Lowest level of a decomino with free, repulsive and attractive walls

· · A ·
B C D E
F G H I
J · · ·

In the union of these 10 unit squares, a particle has the energy ∫|∇ψ|² + ∮αψ², so that ∂ψ/∂n + αψ = 0 on the boundary. Here α = −2 along the top of E; α = 2 along the right of A and the top of A; and α = 0 (free, or Neumann) on every other wall. Bound the lowest eigenvalue λ, in the continuum, and decide its sign. How does λ respond to a change of one wall?

Bounds are rounded outwards (lower ones down, upper ones up). Gaps come from the printed numbers.

A constant ψ gives λ ≤ (2×2 − 2×1)/10 = 1/5. Along a straight run of squares, the energy per unit probability is at least the lowest level of an interval with the same length and end coefficients.

direction | runs | length | α at the ends | level ≥
along x | A | 1 | 0, 2 | 1.159
along x | BCDE, FGHI | 4 | 0, 0 | 0
along x | J | 1 | 0, 0 | 0
along y | ADH | 3 | 0, 2 | 0.202
along y | BFJ | 3 | 0, 0 | 0
along y | CG | 2 | 0, 0 | 0
along y | EI | 2 | −2, 0 | −4.006

No square's two runs are cheaper than E's, so slicing gives λ ≥ −4.006.

From above, try a piecewise bilinear ψ with these corner values:

 ·  ·  1  0  ·
 0  0  1  4 20
 0  0  1  3  3
 0  0  1  1  1
 0  0  ·  ·  ·

Summed over A to J, ∫|∇ψ|² = (46 + 0 + 6 + 40 + 1126 + 0 + 6 + 16 + 24 + 0)/6 = 632/3 and ∫ψ² = (100 + 0 + 12 + 202 + 2524 + 0 + 12 + 88 + 156 + 0)/36 = 1547/18. The integral of ψ² is 496/3 where α = −2 and 17/3 where α = 2. So λ ≤ −1956/1547 ≤ −1.264.

Hersch's method gives each shared edge its own number p, and adds p∫ψ² over that edge to the energy on one side and −p∫ψ² on the other, which changes nothing in total. Each square then separates into intervals with these Robin coefficients at their ends (α at walls), and λ is at least the lowest square's level. The table gives each interval's two coefficients and its ground state, with rounded constants and coordinates measured within the square, and adds up the exact levels, each rounded down.

square | x ends: ground state | y ends: ground state | level ≥
A | (0, 2): cos(1.08x) | (−1.9, 2): sinh(1.90(1−y) + 1.8) | 1.159 − 3.602 = −2.443
B | (0, −1.5): cosh(1.62x) | (0, 0): 1 | −2.631
C | (1.5, −1.6): cosh(1.60x + 1.7) | (0, 0): 1 | −2.574
D | (1.6, −2.3): cosh(2.31x + 0.85) | (1.6, 1.9): cos(1.63y − 0.77) | −5.329 + 2.672 = −2.657
E | (2.3, 0): cos(1.12(1−x)) | (1.6, −2): cosh(2.01y + 1.1) | 1.250 − 4.033 = −2.783
F | (0, −1.8): cosh(1.88x) | (1.5, 0): cos(0.988(1−y)) | −3.554 + 0.976 = −2.578
G | (1.8, −1.6): sinh(1.59x + 1.4) | (0, 0): 1 | −2.535
H | (1.6, −0.4): sin(0.630x + 0.38) | (0, −1.6): cosh(1.71y) | 0.396 − 2.920 = −2.524
I | (0.4, 0): cos(0.593(1−x)) | (0, −1.6): cosh(1.71y) | 0.351 − 2.920 = −2.569
J | (0, 0): 1 | (0, −1.5): cosh(1.62y) | −2.631

Hence λ ≥ −2.783, set by E. Subdividing tightens this. Each row below uses the optimal p on its grid for the lower bound, and Rayleigh–Ritz with piecewise biquadratic functions for the upper one. The best trial state's kinetic energy is 4.64. Graded parts grow as 1:3:5:… from both ends.

parts per side | numbers p | functions | lower | upper | gap/kinetic energy | time
1 | 12 | 57 | −2.764 | −2.353 | 8.9% | 10 ms
2 equal | 64 | 193 | −2.659 | −2.477 | 3.9% | 30 ms
4 graded | 288 | 705 | −2.570 | −2.520 | 1.1% | 40 ms
8 graded | 1216 | 2689 | −2.541 | −2.528 | 0.28% | 0.1 s
16 graded | 4992 | 10497 | −2.5327 | −2.5293 | 0.073% | 0.7 s

The attraction pulls λ below zero, which the bilinear trial state is the first to prove.

With a single wall changed, the same two methods give these enclosures of λ, for seven of the ten walls.

wall | α | lower | upper
top of E | −2 → 0 | 0.07715 | 0.07734
right of A | 2 → 0 | −2.586 | −2.581
top of A | 2 → 0 | −2.537 | −2.531
left of BFJ | 0 → ∞ | −2.535 | −2.529
left of A | 0 → ∞ | −2.527 | −2.520
right of J | 0 → ∞ | −2.535 | −2.529
bottom of GHI | 0 → ∞ | −2.514 | −2.507